Replacing an exponential by a rational function for a Yukawa well in four dimensions

(a) A particle in four dimensions has H = −∇² + V with V = r − 8e^(−r)/r (ħ²/2m = 1). E₀ is its lowest energy. Enclose E₀ using only rational arithmetic for the lower bound.
(b) As in (a), with V = r − 12e^(−r)/r.
(c) As in (a), with V = r − 36e^(−r)/r.

Bounds are rounded outwards (lower ones down, upper ones up). Gaps and percentages come from the rounded numbers as printed.

(a) The ground state has no node, so work among radial states. Here ∇²ψ = ψ″ + 3ψ′/r, with weight r³.

For real W(r), integrating ‖ψ′ + Wψ‖² by parts gives H = A†A + U, with A = d/dr + W and U = V + div W − W², where div W = W′ + 3W/r (it is enough to treat ψ that vanish near r = 0). As A†A ≥ 0, E₀ ≥ inf U, and a number lies under U if the difference can be written with no negative term. Cutting the series of e^r makes the well deeper, so V may be replaced by a rational function under it.

With V ≥ r − 8/(r + r²) and W = 2(3r + 4)/(3(r + 1)),
  div W − W² = −2(18r³ + 21r² − 28r − 36)/(9r(r + 1)²)
  (r + 1)²(U + 9/5) = r³ − r²/5 − r/15 + 1/45 = (r − 1/4)²(r + 3/10) + r/48 + 1/288 ≥ 0
so E₀ ≥ −9/5 = −1.8.

With V ≥ r − 8/(r + r² + r³/2) and W = 3(7r + 9)/(10(r + 1)),
  div W − W² = −3(147r³ + 168r² − 217r − 270)/(100r(r + 1)²)
  r(r + 1)²(r² + 2r + 2)(U + 23/25) = r⁶ + 51r⁵/100 − 159r⁴/50 + r³/20 + 64r²/25 − 47r/50 + 1/5 = (r − 1)²[(r − 1/3)²(r² + 81r/50 + 36/25) + 467r³/300 + 83r²/225] + 4r/25 + 1/25 ≥ 0
so E₀ ≥ −23/25 = −0.92.

Upper bound. With the true V, ψ = e^(−ar) has ⟨H⟩ = a² + 2/a − (16a/3)(2a/(2a + 1))³, least near a = 2.47. For a = 5/2, E₀ ≤ 25/4 + 4/5 − (40/3)(5/6)³ = −1079/1620 < −0.666.

So −0.920 ≤ E₀ ≤ −0.666, a gap of 4.2% of the kinetic energy (6.12). Numerically (uncertified) E₀ ≈ −0.6697. On the same scale the lower bounds −1.800 and −0.920 miss it by 18% and 4.1%, and the upper by 0.060%.

(b) With V ≥ r − 12/(r + r²) and W = (13r + 16)/(4(r + 1)),
  div W − W² = −(169r³ + 260r² − 80r − 192)/(16r(r + 1)²)
  (r + 1)²(U + 15/2) = r³ − 17r²/16 − r/4 + 1/2 = r(r − 1)² + (15/16)(r − 2/3)² + 1/12 ≥ 0
so E₀ ≥ −15/2 = −7.5.

With V ≥ r − 12/(r + r² + r³/2) and W = (79r + 102)/(25(r + 1)),
  div W − W² = −(6241r³ + 10191r² − 2596r − 7650)/(625r(r + 1)²)
  r(r + 1)²(r² + 2r + 2)(U + 63/10) = r⁶ + 393r⁵/1250 − 2548r⁴/625 + 2089r³/1250 + 467r²/125 − 1633r/625 + 12/25 = (r − 6/5)²[(r − 2/5)²(r² + 367r/144 + 25/12) + 5893r³/8100 + 163r²/2700] + 192989r⁵/810000 + 2719r⁴/16875 ≥ 0
so E₀ ≥ −63/10 = −6.3.

Upper bound. With the true V, ψ = e^(−ar) has ⟨H⟩ = a² + 2/a − 8a(2a/(2a + 1))³, least near a = 3.79. For a = 15/4, E₀ ≤ 225/16 + 8/15 − 30(15/17)³ < −6.012.

So −6.300 ≤ E₀ ≤ −6.012, a gap of 2.0% of the kinetic energy (14.4). Numerically (uncertified) E₀ ≈ −6.0209. On the same scale the lower bounds −7.500 and −6.300 miss it by 10% and 1.9%, and the upper by 0.062%.

(c) With V ≥ r − 36/(r + r²) and W = 6(9r + 10)/(5(r + 1)),
  div W − W² = −6(486r³ + 945r² + 320r − 150)/(25r(r + 1)²)
  (r + 1)²(U + 905/8) = r³ − 303r²/200 + 9r/20 + 13/40 = (r − 1)²(r + 13/40) + 4r²/25 + r/10 ≥ 0
so E₀ ≥ −905/8 = −113.125.

With V ≥ r − 36/(r + r² + r³/2) and W = 24(r + 1)/(r² + 2r + 2),
  div W − W² = −24(22r³ + 41r² + 12r − 6)/(r(r² + 2r + 2)²)
  (r² + 2r + 2)²(U + 1339/12) = r⁵ + 1387r⁴/12 + 1363r³/3 + 1118r²/3 − 478r/3 + 43/3 = (r − 1/6)²(r³ + 1391r²/12 + 456r + 516) + 665r³/18 + 2353r²/432 ≥ 0
so E₀ ≥ −1339/12 > −111.584.

Upper bound. With the true V, ψ = e^(−ar) has ⟨H⟩ = a² + 2/a − 24a(2a/(2a + 1))³, least near a = 11.9. For a = 12, E₀ ≤ 144 + 1/6 − 288(24/25)³ < −110.637.

So −111.584 ≤ E₀ ≤ −110.637, a gap of 0.67% of the kinetic energy (142). Numerically (uncertified) E₀ ≈ −110.6503. On the same scale the lower bounds −113.125 and −111.584 miss it by 1.7% and 0.66%, and the upper by 0.0094%.